Ground-state bootstrap of a triangle of double wells with a tail

On the whole of ℝ⁴, with ħ = 1, H = 0.5p_x² + 0.5p_y² + p_z² + 0.5p_w² + V and
  V = −0.5(x² + y² + z² + w²) + (x⁴ + y⁴ + z⁴ + w⁴) + yz + (x²y² + x²z² + z²w²).
Bound the ground energy E₀ on both sides.

Bounds, including derived ones, are rounded outwards (lower ones down, upper ones up). Widths, growth factors and percentages come from the printed numbers, and keep two significant digits.

Expanded, V = x⁴ + x²y² + x²z² + y⁴ + z⁴ + z²w² + w⁴ − 0.5x² − 0.5y² + yz − 0.5z² − 0.5w². The ground state is invariant under w → −w, x → −x and (y, z) → (−y, −z). The partial derivatives of V are
  V_x = 4x³ + 2xy² + 2xz² − x
  V_y = 2x²y + 4y³ − y + z
  V_z = 2x²z + 4z³ + 2zw² + y − z
  V_w = 2z²w + 4w³ − w
Stationarity, ⟨[H, O]⟩ = 0, gives
  O = xp_x: ⟨p_x²⟩ = 4⟨x⁴⟩ + 2⟨x²y²⟩ + 2⟨x²z²⟩ − ⟨x²⟩
  O = yp_y: ⟨p_y²⟩ = 2⟨x²y²⟩ + 4⟨y⁴⟩ − ⟨y²⟩ + ⟨yz⟩
  O = zp_z: ⟨p_z²⟩ = ⟨x²z²⟩ + 2⟨z⁴⟩ + ⟨z²w²⟩ + 0.5⟨yz⟩ − 0.5⟨z²⟩
  O = wp_w: ⟨p_w²⟩ = 2⟨z²w²⟩ + 4⟨w⁴⟩ − ⟨w²⟩
  O = 2yp_z − zp_y: 2⟨x²yz⟩ − 4⟨y³z⟩ + 8⟨yz³⟩ + 4⟨yzw²⟩ + 2⟨y²⟩ − ⟨yz⟩ − ⟨z²⟩ = 0
So E₀ = ⟨ε⟩, with ε = 3x⁴ + 3x²y² + 3x²z² + 3y⁴ + 3z⁴ + 3z²w² + 3w⁴ − x² − y² + 2yz − z² − w².

Every state has ⟨O†O⟩ ≥ 0, and the ground state also has ⟨O†[H, O]⟩ ≥ 0, as O cannot lower its energy. For O = ∂_x + W, with a polynomial W, these are ⟨P⟩ ≥ 0 and ⟨N⟩ ≥ 0, where
  P = xV_x + W² − W_x, N = ½V_xx − 2WV_x + 0.5W_x² + 0.5W_y² + W_z² + 0.5W_w², and likewise in the other variables, with their own ⟨p²⟩ from above as the first term of P.

From below:
  O = ∂_x + 1.5x: P₁ = 4x⁴ + 2x²y² + 2x²z² + 1.25x² − 1.5
  O = ∂_y + 1.2y + 0.3z: P₂ = 2x²y² + 4y⁴ + 0.44y² + 1.72yz + 0.09z² − 1.2
  O = ∂_z + 0.3y + 1.1z: P₃ = x²z² + 2z⁴ + z²w² + 0.09y² + 1.16yz + 0.71z² − 1.1
  O = ∂_w + 1.3w: P₄ = 2z²w² + 4w⁴ + 0.69w² − 1.3
  ε − 0.5P₁ − 0.5P₂ − P₃ − 0.5P₄ = x⁴ + x²y² + x²z² + y⁴ + z⁴ + z²w² + w⁴ − 1.625x² − 1.31y² − 0.02yz − 1.755z² − 1.345w² + 3.1
This equals 1.75 + vᵀGv, where the positive pivots of G's Gaussian elimination show that it is a sum of squares:
  v = (w², z², yz, y², x², 1), G = [1, 0.5, 0, 0, 0, −0.6725; 0.5, 1, 0, −0.01, 0.5, −0.8775; 0, 0, 0.02, 0, 0, −0.01; 0, −0.01, 0, 1, 0.5, −0.655; 0, 0.5, 0, 0.5, 1, −0.8125; −0.6725, −0.8775, −0.01, −0.655, −0.8125, 1.35], pivots ≈ 1.0, 0.75, 0.020, 1.0, 0.41, 0.031
Hence E₀ ≥ 1.75.

From above:
  O = ∂_x + 2.5x: N₅ = −20x⁴ − 10x²y² − 10x²z² + 11x² + y² + z² + 2.625
  O = ∂_y + 2.7y + 0.1z: N₆ = −10.8x²y² − 0.4x²yz − 21.6y⁴ − 0.8y³z + x² + 11.4y² − 5.2yz − 0.2z² + 3.155
  O = ∂_z + 0.1y + 2.1z: N₇ = −0.4x²yz − 8.4x²z² − 0.8yz³ − 0.4yzw² − 16.8z⁴ − 8.4z²w² + x² − 0.2y² − 4yz + 10.2z² + w² + 3.915
  O = ∂_w + 2.6w: N₈ = −10.4z²w² − 20.8w⁴ + z² + 11.2w² + 2.88
  −ε − 0.18N₅ − 0.17N₆ − 0.22N₇ − 0.18N₈ = 0.6x⁴ + 0.636x²y² + 0.156x²yz + 0.648x²z² + 0.672y⁴ + 0.136y³z + 0.176yz³ + 0.088yzw² + 0.696z⁴ + 0.72z²w² + 0.744w⁴ − 1.37x² − 1.074y² − 0.236yz − 1.57z² − 1.236w² − 2.38855
This equals −3.96 + vᵀGv:
  v = (w², z², yz, y², x², 1), G = [0.744, 0.36, 0.044, 0, 0, −0.618; 0.36, 0.696, 0.088, −0.04, 0.324, −0.785; 0.044, 0.088, 0.08, 0.068, 0.078, −0.118; 0, −0.04, 0.068, 0.672, 0.318, −0.537; 0, 0.324, 0.078, 0.318, 0.6, −0.685; −0.618, −0.785, −0.118, −0.537, −0.685, 1.57145], pivots ≈ 0.74, 0.52, 0.069, 0.59, 0.22, 0.047
Hence E₀ ≤ 3.96.

Give weight 1 to x, y, z and w and weight 2 to each momentum. Both conditions, for all O up to a total weight, and stationarity, for products of two such O, form a semidefinite program in the moments. Its least and greatest ⟨H⟩ bound E₀, and its duals are checked exactly. The width between the bounds is relative to the zero-point energy, E₀ − min V ≈ 3.21.

constraints | free moments | lower | upper | width | seconds
⟨V⟩ with position moments only | 19 | −0.5001 | none | — | 0.04
weight 2, without ⟨O†[H, O]⟩ ≥ 0 | 18 | 1.79 | none | — | 0.06
weight 2 (19 operators) | 18 | 1.79 | 3.87 | 0.65 | 0.08
weight 3 (55 operators) | 56 | 2.695 | 2.85 | 0.048 | 0.4
weight 4 (140 operators) | 138 | 2.706246 | 2.7092 | 9.2×10⁻⁴ | 4
weight 5 (316 operators) | 322 | 2.70632687 | 2.7063333 | 2.0×10⁻⁶ | 81

Trial states give E₀ ≤ 2.740 (Hartree product) and E₀ ≤ 2.70632774 (15 oscillator states a variable). The bootstrap's upper bound passes the first at weight 4.

With constraints left out at weight 3, each bound's distance from the opposite end of the best interval, [2.70632687, 2.70632774], grows by the factor in brackets:

restriction | lower | upper
no O above weight 2 mixes three variables | 2.695 (×1.0) | 2.85 (×1.0)
⟨O†O⟩ only without momenta | 0.43 (×200) | 3.83 (×7.8)
⟨O†O⟩ only to weight 2 | 1.79 (×81) | 3.87 (×8.1)
no O of weight 3 acts on y | 2.45 (×23) | 3.16 (×3.2)
no O of weight 3 acts on w | 2.46 (×22) | 3.14 (×3.0)

The same constraints bound other means. The further columns are uncertified.

mean of | certified at weight 3 | a loose optimum at weight 2, without ⟨O†[H, O]⟩ ≥ 0 | Hartree product state
x² | [0.264, 0.286] | 0.33 | 0.28
y² | [0.293, 0.331] | 0.46 | 0.30
z² | [0.347, 0.380] | 0.50 | 0.36
w² | [0.282, 0.307] | 0.40 | 0.30
x²y² | [0.074, 0.096] | 0.15 | 0.084
z²w² | [0.094, 0.119] | 0.20 | 0.11
y²w² | [0.082, 0.116] | 0.18 | 0.090
x⁴ | [0.202, 0.223] | 0.11 | 0.21
p_x² | [0.911, 0.960] | 0.75 | 0.92

The covariance of x² and y² is in [−0.021, 0.019], which leaves its sign open. The variance of y is at least 0.293, so the dipole sum rule makes its polarizability at least 4 × 0.293² ≥ 0.343. A Gaussian with variances 0.27, 0.29, 0.34 and 0.28 gives E₀ ≤ 2.8041, above the best upper bound by 3.0% of the zero-point energy.